The Lipkin–Meshkov–Glick model with 30 fermions: bounds from sums of squares

30 fermions occupy two 30-fold levels a distance 100 apart, in the multiplet of largest quasi-spin. They have the pair-scattering term −(S₊² + S₋²)/2, an exchange term −2 (S_x² + S_y²) and a one-body mixing −1.5 S_x. On the 31 states of S = 15, with [S_x, S_y] = iS_z,
H = −3 S_x² − S_y² − 1.5 S_x + 100 S_z.
Bound the lowest eigenvalue E.

Bounds are rounded outwards (lower ones down, upper ones up). Gaps and percentages come from the printed numbers, unless stated otherwise.

A coherent state along the unit vector n has ⟨S_x²⟩ = 217.5 n_x² + 7.5, so ⟨H⟩ = −652.5 n_x² − 217.5 n_y² − 22.5 n_x + 1500 n_z − 30. At n = (0.11, 0, −√0.9879), E ≤ −1531.26. At the unrounded minimum the curvatures of ⟨H⟩/S are 14.67 and 71.61, so harmonic fluctuations would lower its −1531.268 by (√71.61 − √14.67)²/4, to −1536.632 (uncertified). With m the projection on the unrounded best n, the states m = 14 and 13 lie 43.1 and 90.2 above m = 15, and |⟨15|H|13⟩| ≈ 20.5. Mixing m ≥ 13 gives E ≤ −1535.705, m ≥ 11 gives E ≤ −1536.298, m ≥ 7 gives E ≤ −1536.382 and m ≥ −1 gives E ≤ −1536.383.

Berezin–Lieb. H is an integral over coherent-state projectors, which resolve the identity, of a function found by S_x → 16 n_x and S_x² → 16·16.5 n_x² − 8. So E is at least that function's minimum on the sphere. The function is −792 n_x² − 264 n_y² − 24 n_x + 1600 n_z + 32. Adding 834.24 (n² − 1) and completing squares, E ≥ 32 − 834.24 − 12²/42.24 − 800²/834.24 ≥ −1572.82.

Real squares. Adding 3.3 times the Casimir S_x² + S_y² + S_z² = 240 gives H + 792 = 0.3 S_x² + 2.3 S_y² + 3.3 S_z² − 1.5 S_x + 100 S_z. Completing each square, E ≥ −792 − 0.75²/0.3 − 50²/3.3 ≥ −1551.46. Equality would need the sharp values S_x = 2.5, S_y = 0 and S_z ≈ −15.2, against ΔS_x ΔS_y ≥ |⟨S_z⟩|/2 ≈ 7.6.

Complex squares are positive too, and bring in the commutators:
A = 0.36 S_x − 0.9 iS_y − 0.45, A†A = 0.1296 S_x² + 0.81 S_y² − 0.324 S_x + 0.324 S_z + 0.2025,
B = 3.36 S_z − 0.6 iS_y + 49.55, B†B = 0.36 S_y² + 11.2896 S_z² − 2.016 S_x + 332.976 S_z + 2455.2025.
With 3.36 times the Casimir,
H + 806.4 = 0.36 S_x² + 2.36 S_y² + 3.36 S_z² − 1.5 S_x + 100 S_z = A†A/0.36 + B†B/3.36 + r S_y² − 0.45²/0.36 − 49.55²/3.36,
where r = 2.36 − 0.9²/0.36 − 0.6²/3.36 ≈ 0.0029 > 0. So E ≥ −806.4 − 0.45²/0.36 − 49.55²/3.36 ≥ −1537.68.

Diagonalization gives E ≤ −1536.38316, which is about 5.12 below the best coherent state's −1531.268. Gaps are shares of that 5.12. The ground state's unrounded moments give ⟨A†A/0.36⟩ ≈ 0.35, ⟨B†B/3.36⟩ ≈ 0.93 and ⟨r S_y²⟩ ≈ 0.011. The harmonic estimate is too low by 4.9%. The best sums of squares of polynomials of degree d in the spin give these bounds, beside the (uncertified) moments of their dual solutions. Each row has its own certificate, which isn't printed, so d = 1 can beat the rounded squares above.
d | operators | E ≥ | gap | ⟨S_x²⟩ | ⟨S_y²⟩ | ⟨S_z²⟩ | ⟨S_x⟩ | ⟨S_z⟩ | time
1 | 4 | −1537.66286 | 25% | 19.66 | 2.97 | 217.37 | 1.16 | −14.74 | 20 ms
2 | 9 | −1536.38347 | 0.0061% | 16.72 | 3.68 | 219.59 | 1.33 | −14.81 | 40 ms
exact | – | −1536.38317 | – | 16.72 | 3.68 | 219.59 | 1.33 | −14.81 | –

For other spins, with the linear terms multiplied by S/15, the energy, that scale and each method's gap are below. The row S = 15 uses the figures above, and the others unrounded ones.
S | E ≤ | scale | Berezin–Lieb | real squares | d = 1 | d = 2
7/2 | −89.48 | 0.780 | 1392% | 453% | 105% | ≤0.01%
15/2 | −392.47 | 2.22 | 876% | 340% | 49% | ≤0.01%
15 | −1536.38 | 5.12 | 712% | 294% | 25% | 0.0061%
30 | −6076.71 | 11.0 | 650% | 271% | 13% | ≤0.01%
60 | −24167.06 | 22.9 | 625% | 261% | 6.2% | ≤0.01%